Vibrational levels v = 0 to 7 of ¹²³Sb³¹P

The ¹Σ⁺ state of ¹²³Sb³¹P, not rotating, is modelled in cm⁻¹ on the whole line by

H = −1.533 d²/dx² + V, V = 39850y² + 1100y³ − 200y⁴ − 600y⁵ + 800y⁶, y = 1 − e⁻ˣ < 1.

Here x = 1.5(r − 2.231) for a bond length r in Å, and the reduced mass 24.739 u gives the kinetic coefficient K = 1.533. V was fitted to CCSD(T)/def2-TZVPP energies from 1.99 to 2.50 Å (rms error 0.4 cm⁻¹ about its unrounded minimum) and made to keep a single well outside that range; the rounded numbers define H.

Enclose the eigenvalues E₀ < … < E₇. Could a single Morse curve have these 8 levels? All claims are about this model, not about experiment.

Bounds, including derived ones and any figure marked "at least", are rounded outwards (lower ones down, upper ones up). Unless stated otherwise, widths and differences come from the printed numbers.

A lower bound on E₇ from a trial function needs one on E₈ first. The Morse curve M = 39500(y + 0.0014)² − 7 lies under V, since V − M ≈ 6.923 − 110.6y + 350y² + 1100y³ − 200y⁴ − 600y⁵ + 800y⁶ is never negative for y ≤ 1 (Sturm's theorem). Its levels, 492.8414(v + ½) − 1.533(v + ½)² − 7, are lower bounds by the min–max principle: E₀ ≥ 239.0, E₁ ≥ 728.8, E₂ ≥ 1215.5, E₃ ≥ 1699.1, E₄ ≥ 2179.7, E₅ ≥ 2657.2, E₆ ≥ 3131.7, E₇ ≥ 3603.0 and E₈ ≥ 4071.3.

As trial functions take φ_v = exp(−(160.92 − v)x − 161.3e⁻ˣ) L_v^(321.84 − 2v)(322.6e⁻ˣ), with L a Laguerre polynomial. They are the eigenfunctions of a Morse curve close to 39885(y + 0.000744)², and their mean energies ε and variances σ² are rational. Kato's inequalities, ε − σ²/(β − ε) ≤ E_v ≤ ε + σ²/(ε − α) for E_(v−1) ≤ α < ε < β ≤ E_(v+1), pass each level's best bound so far to its neighbour. Going down, the first step is 3624.0688 − 35.09/(4071.3 − 3624.0688) for E₇. Going up from E₀ ≤ 246.801, the first step is 738.1528 + 17.92/491.3518 for E₁.

v | ε | σ² | lower | upper
0 | 246.8006 | 7.723 | 246.784 | 246.801
1 | 738.1528 | 17.92 | 738.116 | 738.190
2 | 1226.5431 | 19.78 | 1226.502 | 1226.584
3 | 1711.9717 | 17.40 | 1711.935 | 1712.008
4 | 2194.4385 | 14.52 | 2194.408 | 2194.469
5 | 2673.9437 | 14.50 | 2673.913 | 2673.974
6 | 3150.4871 | 20.43 | 3150.443 | 3150.530
7 | 3624.0688 | 35.09 | 3623.990 | 3624.143

Lehmann's method uses all functions at once: if (H − λ)(H − 4071.3) is negative on a j-dimensional space, at least j levels lie between λ and 4071.3, and as at most 8 lie below that, E_(8−j) > λ. Take exp(−(153.92 + k)x − 161.3e⁻ˣ) for k = 0, …, N − 1, which span φ₀ to φ₇ at N = 8. With Ritz values from above, the widths for some of the levels, in parts per million of the fundamental (491.4 cm⁻¹), are as follows. The first row is the table above, and the others are taken before rounding. Only the first row's time includes optimizing the exponents.

functions | E₀ | E₁ | E₃ | E₅ | E₆ | E₇ | time
one each | 35 | 150 | 150 | 120 | 180 | 310 | 900 ms
N = 8 | <0.001 | <0.001 | 0.059 | 16 | 35 | 130 | 10 ms
N = 12 | <0.001 | <0.001 | <0.001 | <0.001 | <0.001 | 0.011 | 10 ms
N = 16 | <0.001 | <0.001 | <0.001 | <0.001 | <0.001 | <0.001 | 20 ms

For v = 2, 3 and 4, ε is provably below E_v (by up to 0.0038), so the mean alone would have been a false upper bound. The best of these enclosures for ¹²³Sb³¹P, rounded outwards, are:

v | E_v | E_v − 2E_(v−1) + E_(v−2)
0 | [246.78524, 246.78525] | –
1 | [738.14787, 738.14788] | –
2 | [1226.54451, 1226.54452] | [−2.96601, −2.96597]
3 | [1711.97547, 1711.97548] | [−2.96570, −2.96566]
4 | [2194.44103, 2194.44104] | [−2.96542, −2.96538]
5 | [2673.94147, 2673.94148] | [−2.96514, −2.96510]
6 | [3150.47700, 3150.47701] | [−2.96493, −2.96489]
7 | [3624.04784, 3624.04785] | [−2.96471, −2.96467]

A Morse spectrum has equal second differences, so these levels are not one. Extrapolating it from the lowest three gives 21E₂ − 35E₁ + 15E₀ for v = 7. That lies in [3624.03751, 3624.03822], and is too low by at least 0.0096 cm⁻¹.

Gaps and ratios use the printed bounds unless stated. Intermediate decimals and uncertified values are each rounded from full precision.